A moment bootstrap for the spinless t–V model on the anisotropic triangular lattice at n = 1/3

Spinless fermions move on an infinite two-dimensional lattice. The bond vectors, in the lattice basis, are of two types:
  α (sides): (1,0), (0,1), with t = 1, V = 6
  β (one diagonal): (1,1), with t = 0.5, V = 3
Each site has six bonds.

  H = Σ_bonds [−t T_ij + V n_i n_j],

with T_ij = c†_i c_j + h.c. and n_i = c†_i c_i. There are n = 1/3 fermions per site, and e is the ground-state energy per site. Which families of operators raise the lower bound on e most?

Bounds on e are rounded outwards (lower ones down, upper ones up). Gaps and percentages come from the rounded bounds.

For any operators O_a, the matrix ⟨O_a† O_b⟩ is positive semidefinite. The expectation values (moments) of a ground state averaged over the symmetries of H obey this. So the least energy of all symmetric moments that do, and that have the given density, is a lower bound, which a sum of squares certifies. Sites are named by position, so 10 is the site at (1,0). The equation of motion
  [c(11), H] = −0.5 [c(00) + c(22)] − [c(01) + c(10) + c(12) + c(21)] + 3 [n(00) + n(22)] c(11) + 6 [n(01) + n(10) + n(12) + n(21)] c(11)
suggests which O to try.

Positive density matrices on single bonds, kept throughout, give e ≥ −1.6667. At that optimum the amplitudes g = ⟨c†_i c_j⟩ around a site have Σg² = 6 × 0.3333² ≈ 0.667, above Pauli's limit ⟨n⟩(1 − ⟨n⟩) = 0.333 × 0.667 ≈ 0.222. Operators are taken from windows: those of radius 0 to 4, counted in bonds, around the sites 00 11 hold 2, 10, 24, 44 and 70 sites. Taking as O every c_i and c†_i in the largest window gives −0.8772. With windows of radius 0, 1, 2, 3 and 4 this bound is −1.6667, −0.9788, −0.9110, −0.8875 and −0.8772.

Upper bounds come from trial states. Uncorrelated sites, filled at random, have energy 5/3. A Hartree–Fock state in a tripled cell (densities that differ by up to 0.91 on equivalent sites) gives e ≤ −0.1744. Separate strips holding 13/15 of the bonds, in matrix-product states of bond dimension 50, give e ≤ −0.0027. A gap is the distance from a lower bound to −0.1744, relative to the energy 5/3 + 0.1744 ≈ 1.8411 gained over the uncorrelated sites.

Each round now tries every remaining family and keeps the best. One-site operators fill the window of radius 2, and the others that of radius 1, which has 19 bonds. Here a pair i, j is a bond; a triple i, j, k is any three connected sites; l is two bonds from i; ñ_i = n_i − ½. Adjoints are included. The 6-site ρ is the density matrix of the sites 00 01 02 10 11 12. A ground state also has ⟨[H, O]⟩ = 0, which is tried for number-conserving O of low degree whose equation needs no new moments. Trials above a size limit were skipped. Each entry is the rise of the rounded lower bound, in percent of the distance 0.7028 from −0.8772 to the upper bound, and 0 stands for anything under 0.05.
family | new moments at first | round 1 | round 2 | round 3 | round 4 | round 5 | round 6
{n_i, c†_i c_j} | 100 | 52.6 | 5.3 | 0.3 | 0.3 | kept | kept
c_i c_j | 28 | 1.8 | 0 | 0 | 0 | 0 | 0
ñ_i c_j | 232 | 72.0 | kept | kept | kept | kept | kept
ñ_i ñ_j | 25 | 0 | 0 | 0 | 0 | 0.3 | 0.3
c†_i c_j c_k | 1242 | 0 | not tried | not tried | not tried | not tried | not tried
ñ_i ñ_j c_k | 1408 | 30.2 | not tried | not tried | not tried | not tried | not tried
c_i c_j c_k | 229 | 0 | 0.3 | 0 | 0 | 0 | 0
c†_i c_l | 69 | 0 | 0 | 0 | 0 | 0.3 | 0.4
c_i c_l | 42 | 0 | 0 | 0 | 0 | 0 | 0
ñ_i c_l | 357 | 0 | 13.1 | kept | kept | kept | kept
6-site ρ | 234 | 59.5 | 9.8 | 0.7 | kept | kept | kept
⟨[H, O]⟩ = 0 | 0 | no equations | no equations | no equations | 0.1 | 0.3 | kept
Once ñ_i c_j is in, the gain from ñ_i c_l grows from 0% to 13.1%. Most of what 6-site ρ offered in round 1 is also supplied by ñ_i c_j. Most of what {n_i, c†_i c_j} offered in round 1 is also supplied by ñ_i c_j.

In the ladder each row adds to those above it. The last columns are some uncertified means at one optimum. Sums and limits use their unrounded values.
added | moments | largest matrix | seconds for this solve alone | lower bound | gap | T_ij on α | n_i n_j on α | T_ij on β | n_i n_j on β | Σg² | Pauli's limit
bonds only | 5 | 2 | <0.1 | −1.6667 | 81% | 0.667 | 0.000 | 0.667 | 0.000 | 0.667 | 0.222
c_i | 72 | 70 | 0.1 | −0.8772 | 38% | 0.370 | 0.000 | 0.275 | 0.000 | 0.175 | 0.222
ñ_i c_j | 304 | 108 | 0.6 | −0.3714 | 11% | 0.282 | 0.010 | 0.166 | 0.053 | 0.093 | 0.222
ñ_i c_l | 698 | 146 | 2 | −0.2791 | 5.7% | 0.236 | 0.012 | 0.150 | 0.039 | 0.067 | 0.222
6-site ρ | 877 | 146 | 3 | −0.2743 | 5.4% | 0.234 | 0.013 | 0.152 | 0.038 | 0.066 | 0.222
{n_i, c†_i c_j} | 937 | 146 | 3 | −0.2724 | 5.3% | 0.235 | 0.012 | 0.153 | 0.042 | 0.067 | 0.222
⟨[H, O]⟩ = 0 | 937 | 146 | 3 | −0.2700 | 5.2% | 0.235 | 0.012 | 0.149 | 0.041 | 0.066 | 0.222
c†_i c_l | 1025 | 146 | 4 | −0.2669 | 5.0% | 0.231 | 0.012 | 0.146 | 0.041 | 0.064 | 0.222

From the bound −0.2669 after round 6, leaving out ñ_i c_j costs 0.0491; c_i costs 0.0473; ñ_i c_l costs 0.0221; {n_i, c†_i c_j} costs 0.0070; 6-site ρ costs 0.0059; ⟨[H, O]⟩ = 0 costs 0.0035; c†_i c_l costs 0.0031.

The gap 0.0925 of the best bound splits among the terms of H by the difference of their uncertified means:
term | coefficient per site | mean in the bound | in the best trial state | part of the gap
T_ij on α bonds | −2 | 0.23071 | 0.15380 | 0.154
n_i n_j on α bonds | 12 | 0.01201 | 0.01064 | −0.016
T_ij on β bonds | −0.5 | 0.14592 | 0.08773 | 0.029
n_i n_j on β bonds | 3 | 0.04113 | 0.01646 | −0.074

Result: −0.2669 ≤ e ≤ −0.1744, a gap of 5.0%.